How small can Pa³⁸⁺ be?

Pa³⁸⁺ (iodine-like protactinium) has 53 electrons and a fixed nucleus, with H = Σᵢ(−½∇ᵢ² − 91/rᵢ) + W (continuum, nonrelativistic, atomic units), where W sums 1/rᵢⱼ over 1378 pairs. What do bounds on energies prove about ⟨Σrᵢ⟩, ⟨Σrᵢ²⟩ and ⟨Σ1/rᵢ²⟩ in an exact ground state, of energy E?

Bounds are rounded outwards (lower ones down, upper ones up), as are the two percentages that pin ⟨Σ1/rᵢ²⟩. The gap and percentages come from the printed numbers.

The Hartree–Fock determinant [Kr] 4d¹⁰ 4f⁷ ⁸S° gives E ≤ −24212. So for an observable A and any number t, a lower bound L on H + tA gives, in the ground state, t⟨A⟩ ≥ L − E ≥ L + 24212. Smearing the 53 electrons to Gaussians of width s lowers their repulsion, and their difference from a screening charge (charges q shaped like exp(−r²/a²)) has a positive Coulomb energy. Dropping that square gives Onsager's inequality W ≥ Σᵢu(rᵢ) − D, with u(r) = maxₛ[Σq erf(r/√(a² + s²))/r − 1/(√(2π)s)] and D = ΣΣqq′/√(π(a² + a′²)). That leaves independent electrons, whose lowest levels we add up. At t = 0, (q, a) = (1.7, 0.016), (5.4, 0.044), (16, 0.11), (29.9, 0.29) gives D ≤ 6374.06 (the unrounded sum of self-energies near 72.1, 264, 928, 1230 and cross terms near 221, 276, 197, 823, 621, 1740). At a few radii, with one term for each Gaussian and the smeared electron's self-energy last, adding the terms as rounded:

r | best s | u(r) | screened charge 91 − ru
0.01 | 0.011 | 91 + 132 + 163 + 116 − 36 = 466 | 86.3
0.02 | 0.014 | 69 + 124 + 161 + 116 − 28 = 442 | 82.2
0.05 | 0.023 | 33.6 + 91.3 + 150.7 + 114.8 − 17.3 = 373.1 | 72.3
0.1 | 0.036 | 17.0 + 53.3 + 124.5 + 111.1 − 11.1 = 294.8 | 61.5
0.2 | 0.063 | 8.5 + 27.0 + 77.9 + 98.6 − 6.3 = 205.7 | 49.9
0.5 | 0.16 | 3.40 + 10.80 + 31.99 + 57.84 − 2.49 = 101.54 | 40.2
1 | 0.41 | 1.70 + 5.40 + 15.99 + 29.75 − 0.97 = 51.87 | 39.1

Lower bounds on the filled levels of −½∇² − 91/r + u are 1s² −3690.87, 2s² −688.12, 2p⁶ −669.01, 3s² −213.77, 3p⁶ −204.22, 3d¹⁰ −186.03, 4s² −88.99, 4p⁶ −84.51, 4d¹⁰ −76.16, 4f⁷ −64.99, so E ≥ −18186.77 − 6374.06 ≥ −24561. That gap, 349 or 1.4% of the upper bound's size, gets divided by t, so t can't be small, while a large t distorts the atom.

The virial theorem puts the kinetic energy at T ≤ 24561. Hardy's inequality gives ⟨Σ1/rᵢ²⟩ ≤ 8T ≤ 196488. Filling oscillator shells, 2 × 1.5 + 6 × 2.5 + 12 × 3.5 + 20 × 4.5 + 13 × 5.5 = 221.5, gives ⟨Σrᵢ²⟩ ≥ 221.5²/2T ≥ 0.99. Filling hydrogenic ones gives ⟨Σ1/rᵢ⟩ ≤ 2√((2/2 + 8/8 + 18/18 + 25/32)T) ≤ 610, so ⟨Σrᵢ⟩ ≥ 53²/610 ≥ 4.6. Adding tA to the one-electron potential, and refitting the screening, gives, around the best t:

A | t | L | ⟨A⟩
Σ1/rᵢ² | −0.015 | −25267 | ≤ 70334
Σ1/rᵢ² | −0.03 | −26080 | ≤ 62267
Σ1/rᵢ² | −0.07 | −29152 | ≤ 70572
Σ1/rᵢ² | 0.02 | −23749 | ≥ 23150
Σ1/rᵢ² | 0.05 | −22730 | ≥ 29640
Σ1/rᵢ² | 0.1 | −21384 | ≥ 28280
Σrᵢ | 200 | −22428 | ≥ 8.9
Σrᵢ | 500 | −19590 | ≥ 9.2
Σrᵢ | 1000 | −15451 | ≥ 8.7
Σrᵢ² | 300 | −23648 | ≥ 1.88
Σrᵢ² | 700 | −22673 | ≥ 2.19
Σrᵢ² | 1500 | −21138 | ≥ 2.04

With the term 700r², (q, a) = (1.5, 0.015), (5.4, 0.042), (11.4, 0.095), (34.5, 0.21) gives D ≤ 7402.43 and, per electron, the lower bounds 1s² −3653.34, 2s² −652.53, 2p⁶ −633.18, 3s² −170.51, 3p⁶ −162.10, 3d¹⁰ −146.71, 4s² −7.67, 4p⁶ −5.18, 4d¹⁰ −1.97, 4f⁷ −1.74, so H + tA ≥ −15269.84 − 7402.43 ≥ −22673. Hence ⟨Σrᵢ²⟩ ≥ (−22673 + 24212)/700 ≥ 2.19.

With the term 500r, (q, a) = (1.5, 0.015), (5.6, 0.041), (14.5, 0.11), (31.3, 0.2) gives D ≤ 7776.91 and, per electron, the lower bounds 1s² −3632.72, 2s² −611.37, 2p⁶ −596.18, 3s² −102.88, 3p⁶ −96.66, 3d¹⁰ −86.13, 4s² 73.54, 4p⁶ 75.19, 4f¹⁴ 76.49, 4d³ 76.91, so H + tA ≥ −11812.47 − 7776.91 ≥ −19590. Hence ⟨Σrᵢ⟩ ≥ (−19590 + 24212)/500 ≥ 9.2.

The term −0.03/r² lowers the effective l of s states to √(¼ − 0.06) − ½ = −0.064. Then (q, a) = (1.6, 0.014), (5.9, 0.043), (15.2, 0.11), (30.1, 0.28) gives D ≤ 6481.85 and, per electron, the lower bounds 1s² −4262.20, 2s² −747.10, 2p⁶ −683.54, 3s² −226.78, 3p⁶ −206.92, 3d¹⁰ −186.78, 4s² −92.90, 4p⁶ −85.33, 4d¹⁰ −76.36, 4f⁷ −64.86, so H + tA ≥ −19598.12 − 6481.85 ≥ −26080. Hence ⟨Σ1/rᵢ²⟩ ≤ (−26080 + 24212)/(−0.03) ≤ 62267.

For comparison, per electron in the determinant's (not canonical) orbitals:

subshell | ⟨1/r²⟩ | ⟨r⟩ | ⟨r²⟩
1s | 16394 | 0.0166 | 0.000369
2s | 1858 | 0.0695 | 0.00566
2p | 621 | 0.0586 | 0.00416
3s | 440 | 0.172 | 0.0338
3p | 147 | 0.163 | 0.0308
3d | 86.0 | 0.142 | 0.0233
4s | 131 | 0.354 | 0.141
4p | 43.6 | 0.352 | 0.140
4d | 24.8 | 0.343 | 0.135
4f | 15.7 | 0.317 | 0.115
sum over all 53 | 43734 | 11.7 | 3.80

So ⟨Σ1/rᵢ²⟩, of which 1s supplies 75%, is pinned between 67% and 143% of the determinant's value. The bound on ⟨Σrᵢ⟩ reaches 79% (from T alone, 39%), and that on ⟨Σrᵢ²⟩, of which 4d supplies 36%, reaches 58% (from T alone, 26%). Neither gets an upper bound, since for t < 0 the energy is unbounded below.